Sturmian bounds for HeH₂³⁺ as a piece of the square lattice

Nuclei 1–3, of charges 1, 2, 1, are fixed in the xy plane at (0,0), (0,1) and (1,1), in units of 4. An electron in ℝ³, at distances r₁, r₂, r₃ from them, has H = −½Δ − 1/r₁ − 2/r₂ − 1/r₃ in atomic units. We enclose its ground energy E.

Bounds are rounded outwards (lower ones down, upper ones up), and the ratios Mv/v up for E's lower bound and down for its upper one. Gaps and percentages of −E come from the printed bounds.

The point group C₂v makes the sites within {1,3} equivalent. The table gives the distances Rᵢⱼ, the potential of the other charges Zⱼ, and ⟨H⟩ (rounded up) in each nucleus's own 1s orbital. Distances, overlaps and matrices are shown rounded, but used unrounded.
site | to 1 | to 2 | to 3 | Σ Zⱼ/Rᵢⱼ | 1s energy
1 | 0 | 4 | 5.66 | 0.677 | −1.17
2 | 4 | 0 | 4 | 0.500 | −2.49
Site 2 gives E ≤ −2.49, and merging all 4 units of charge gives E ≥ −8.

In the inner product of −½Δ + k²/2, k/rᵢ = Σₙ Pᵢₙ/n, where Pᵢₙ projects on the n² Sturmians of shell n about site i (hydrogen orbitals, all with exponent k). So H ≥ −k²/2 exactly when K = Σ ZᵢPᵢₙ/n is at most k (Birman–Schwinger). Past shell N, replacing 1/n by 1/(N+1) raises K and gives a lower bound on E, while replacing it by 0 gives an upper bound. As Σₙ Pᵢₙ = 1, either leaves a finite matrix.

For N = 1, K ≤ 2 + ½Σ ZᵢPᵢ₁, and that sum's nonzero eigenvalues are those of Mᵢⱼ = S(Rᵢⱼ)Zⱼ, with the overlap S(R) = (1+kR)e^(−kR). For a positive v, the top one lies between the least and greatest (Mv)ᵢ/vᵢ (Collatz–Wielandt). At k = 3.05, S(4) = 6.6×10⁻⁵ and the rest are under 0.0005. With v = 1 the greatest ratio is 2.001. So K ≤ 2 + 2.001/2 ≤ 3.05, and E ≥ −4.65125.
For the upper bound, K ≥ Σ ZᵢPᵢ₁. At k = 1.97, S(4) = 0.0034 and the rest are under 0.0005. With v = 1 on {2} alone the least ratio is 2.000. So K reaches 2.000 ≥ 1.97, and E ≤ −1.94045.

More shells, with k tuned, give these bounds in interval arithmetic. Only functions invariant under C₂v are needed, as the ground state is positive.
N | functions | tail 4/(N+1) | lower | upper | gap/(−E) | time
1 | 2 | 2 | −4.51 | −2.00 | 101% | 40 ms
2 | 7 | 4/3 | −3.56 | −2.00 | 63% | 20 ms
3 | 17 | 1 | −3.13 | −2.01 | 45% | 30 ms
4 | 33 | 4/5 | −2.89 | −2.07 | 33% | 30 ms
6 | 90 | 4/7 | −2.66 | −2.29 | 15% | 60 ms
8 | 190 | 4/9 | −2.59 | −2.38 | 8.5% | 0.1 s
12 | 567 | 4/13 | −2.532 | −2.457 | 3.0% | 0.9 s
16 | 1260 | 4/17 | −2.517 | −2.479 | 1.5% | 4.6 s
18 | 1755 | 4/19 | −2.513 | −2.484 | 1.2% | 8.9 s
From N = 12 to 18 the gap falls like N^−2.3. At N = 18 the printed upper bound still doesn't beat site 2's single orbital, −2.49. An uncertified Ritz calculation in 174 Gaussians gives −2.501.

A cut only misprices the weight beyond it. Here, uncertified, are the N = 18 trial state's weights ⟨Pᵢₙ⟩ in percent, the Gaussians' ⟨1/rᵢ⟩ = −∂E/∂Zᵢ, and the same derivative of the N = 2 lower bound.
site | n=1 | 2 | 3 | 4 | 5 | 6 | 7 | 8 | n>8 | ⟨1/rᵢ⟩ | at N=2
1 | <0.1 | <0.1 | 0.5 | 3.4 | 11.8 | 18.7 | 13.5 | 8.9 | 43.2 | 0.251 | 0.889
2 | 98.4 | 1.6 | <0.1 | <0.1 | <0.1 | <0.1 | <0.1 | <0.1 | <0.1 | 2.00 | 2.67
So ⟨−½Δ⟩ ≈ −2.501 + 2×0.251 + 2×2.00 ≈ 2.0. Cutting only some sites from 12 shells to 2 drops the lower bound from −2.532 to −3.556 for {1,3} (41% of −E) and −2.532 for {2} (the same to these digits).

Multiplying every length by t, at N = 12, with the nuclear repulsion U ≥ 1.176/t:
t | E | gap/(−E) | E + U at least
0.25 | [−4.0411, −4.0350] | 0.15% | 0.662
0.5 | [−3.029, −3.007] | 0.73% | −0.677
0.75 | [−2.689, −2.643] | 1.7% | −1.13
1 | [−2.532, −2.457] | 3.1% | −1.36
1.25 | [−2.45, −2.33] | 5.2% | −1.51
1.5 | [−2.40, −2.25] | 6.7% | −1.62
2 | [−2.35, −2.13] | 10% | −1.77